Three lower bounds compared for a sum of exponentials

(a) A particle in three dimensions has H = −∇² + V with V = −36e^(−r) + 16e^(−3r) (ħ²/2m = 1). E₀ is its lowest energy. Bound E₀ by a solvable potential, by a factorization and by Temple's inequality.
(b) As in (a), with V = −60e^(−r) + 16e^(−3r).

Bounds are rounded outwards (lower ones down, upper ones up), and energy variances are rounded up. Gaps, percentages and ratios of misses come from the rounded numbers as printed.

(a) The ground state has no node, so work among s states. On u = rψ, with u(0) = 0, H acts as −u″ + Vu. Put z = 1 − e^(−r) ∈ (0, 1), so that z′ = 1 − z and V = −20 − 12z + 48z² − 16z³.

The Hulthén potential V₀ = −3/z has levels eₙ = −(3 + (n + 1)²)²/(2n + 2)² while (n + 1)² < 3, and a continuum from −3. Since
  z(V − V₀ + 32/3) = 3 − 28z/3 − 12z² + 48z³ − 16z⁴ = (z − 2/5)²[z(176/5 − 16z) + 468/25] + 3/625 + 4z/375 ≥ 0
min–max gives E₀ ≥ −4 − 32/3 = −44/3.

For real W(r), integrating ‖u′ + Wu‖² by parts gives H = A†A + U, with A = d/dr + W and U = V + W′ − W² (it is enough to treat u that vanish near r = 0). As A†A ≥ 0, E₀ ≥ inf U, and a number lies under U if the difference can be written with no negative term. With W = a/z + bz, U = −(a² + a)/z² + a/z − 2ab + b − 20 − (b + 12)z + (48 − b²)z² − 16z³, and inf U is largest near a = −0.893 and b = 4.42. For W = 35z/8 − 7/(8z),
  W′ = 7/(8z²) − 7/(8z) + 35/8 − 35z/8 and W² = 49/(64z²) − 245/32 + 1225z²/64
  U = 7/(64z²) − 7/(8z) − 255/32 − 131z/8 + 1847z²/64 − 16z³
  z²(U + 187/15) = 7/64 − 7z/8 + 2159z²/480 − 131z³/8 + 1847z⁴/64 − 16z⁵ = (z − 1/3)²[(1 − z)[16(z − 1/12)² + 95/576 + 91z/192] + 29/168] + (361/945)(z − 15/38)² ≥ 0
so E₀ ≥ −187/15 > −12.47.

Let E₁ be the bottom of the rest of the spectrum in this sector. The Hulthén potential V₀ = −9/z has levels eₙ = −(9 + (n + 1)²)²/(2n + 2)² while (n + 1)² < 9, and a continuum from −9. Since
  z(V − V₀ − 4/3) = 9 − 64z/3 − 12z² + 48z³ − 16z⁴ = z(z − 1/2)²(32 − 16z) + 24(z − 11/18)² + 1/27 ≥ 0
min–max gives E₁ ≥ −169/16 + 4/3 = −443/48 > −28/3. If E₁ ≥ ρ, then (H − E₀)(H − ρ) ≥ 0, so a state of mean energy η < ρ and variance σ² gives Temple's bounds η − σ²/(ρ − η) ≤ E₀ ≤ η.

For u = (1 + 5z/2)φ with φ = z e^(−2r), (H + 12)u = (18 − 72z + 18z² + 104z³ − 40z⁴)φ. Averaging over the normalized φ², ⟨zⁿ⁺¹⟩/⟨zⁿ⟩ = (n + 3)/(n + 7), so ⟨z⟩ = 3/7, ⟨z²⟩ = 3/14, ⟨z³⟩ = 5/42, ⟨z⁴⟩ = 1/14, ⟨z⁵⟩ = 1/22, ⟨z⁶⟩ = 1/33, ⟨z⁷⟩ = 3/143 and ⟨z⁸⟩ = 15/1001. Then
  ‖u‖² = ⟨1 + 5z + 25z²/4⟩ = 1 + 15/7 + 75/56 = 251/56
  (u, (H + 12)u) = ⟨18 − 27z − 162z² + 149z³ + 220z⁴ − 100z⁵⟩ = 18 − 81/7 − 243/7 + 745/42 + 110/7 − 50/11 = 41/66
  ‖(H + 12)u‖² = ⟨324 − 2592z + 5832z² + 1152z³ − 16092z⁴ + 9504z⁵ + 9376z⁶ − 8320z⁷ + 1600z⁸⟩ = 324 − 7776/7 + 8748/7 + 960/7 − 8046/7 + 432 + 9376/33 − 1920/11 + 24000/1001 = 48418/3003
so η = −12 + (41/66)/(251/56) = −98248/8283 and σ² = (48418/3003)/(251/56) − (1148/8283)² < 3.58. Thus E₀ ≥ −98248/8283 − 3.58/(−28/3 + 98248/8283) > −13.28.

So −12.47 ≤ E₀ ≤ −11.86, a gap of 7.0% of the zero-point energy (8.75). Numerically (uncertified) E₀ ≈ −12.033. On the same scale the lower bounds −14.67, −12.47 and −13.28 miss it by 30%, 5.0% and 14%, and the upper by 2.0%. Here the factorization comes 1.247/0.437 ≈ 2.9 times closer than Temple's inequality.

(b) Put z = 1 − e^(−r) ∈ (0, 1), so that z′ = 1 − z and V = −44 + 12z + 48z² − 16z³.

The Hulthén potential V₀ = −5/z has levels eₙ = −(5 + (n + 1)²)²/(2n + 2)² while (n + 1)² < 5, and a continuum from −5. Since
  z(V − V₀ + 163/8) = 5 − 189z/8 + 12z² + 48z³ − 16z⁴ = (z − 3/8)²[z(36 − 16z) + 519/44] + (324/11)(z − 97/288)² ≥ 0
min–max gives E₀ ≥ −9 − 163/8 = −235/8.

With W = a/z + bz, U = −(a² + a)/z² + a/z − 2ab + b − 44 + (12 − b)z + (48 − b²)z² − 16z³, and inf U is largest near a = −0.790 and b = 5.99. For W = 47z/8 − 3/(4z),
  W′ = 3/(4z²) − 3/(4z) + 47/8 − 47z/8 and W² = 9/(16z²) − 141/16 + 2209z²/64
  U = 3/(16z²) − 3/(4z) − 469/16 + 49z/8 + 863z²/64 − 16z³
  z²(U + 109/4) = 3/16 − 3z/4 − 33z²/16 + 49z³/8 + 863z⁴/64 − 16z⁵ = (z − 1/4)²[(1 − z)(83/128 + 673z/64 + 16z²) + 1225/1024] + (175/256)(z − 13/40)² ≥ 0
so E₀ ≥ −109/4 > −27.3.

The Hulthén potential V₀ = −13/z has levels eₙ = −(13 + (n + 1)²)²/(2n + 2)² while (n + 1)² < 13, and a continuum from −13. Since
  z(V − V₀ + 17/8) = 13 − 335z/8 + 12z² + 48z³ − 16z⁴ = z(z − 1/2)²(32 − 16z) + 48(z − 133/256)² + 181/4096 ≥ 0
min–max gives E₁ ≥ −289/16 − 17/8 = −323/16 > −41/2.

For u = φ = z e^(−3r/2), (H + 201/4)u = (4/z + 12z + 48z² − 16z³)φ. Averaging over the normalized φ², ⟨zⁿ⁺¹⟩/⟨zⁿ⟩ = (n + 3)/(n + 6), so ⟨1/z²⟩ = 10, ⟨1/z⟩ = 5/2, ⟨z⟩ = 1/2, ⟨z²⟩ = 2/7, ⟨z³⟩ = 5/28, ⟨z⁴⟩ = 5/42, ⟨z⁵⟩ = 1/12 and ⟨z⁶⟩ = 2/33. Then
  (u, (H + 201/4)u) = ⟨4/z + 12z + 48z² − 16z³⟩ = 10 + 6 + 96/7 − 20/7 = 188/7
  ‖(H + 201/4)u‖² = ⟨16/z² + 96 + 384z + 16z² + 1152z³ + 1920z⁴ − 1536z⁵ + 256z⁶⟩ = 160 + 96 + 192 + 32/7 + 1440/7 + 1600/7 − 128 + 512/33 = 178880/231
so η = −201/4 + 188/7 = −655/28 and σ² = 178880/231 − (188/7)² < 53.1. Thus E₀ ≥ −655/28 − 53.1/(−41/2 + 655/28) = −52603/1260 > −41.8.

So −27.3 ≤ E₀ ≤ −23.3, a gap of 22% of the zero-point energy (18.5). Numerically (uncertified) E₀ ≈ −25.49. On the same scale the lower bounds −29.4, −27.3 and −41.8 miss it by 21%, 9.8% and 88%, and the upper by 12%. Here the factorization comes 3.91/1.81 ≈ 2.2 times closer than the solvable potential.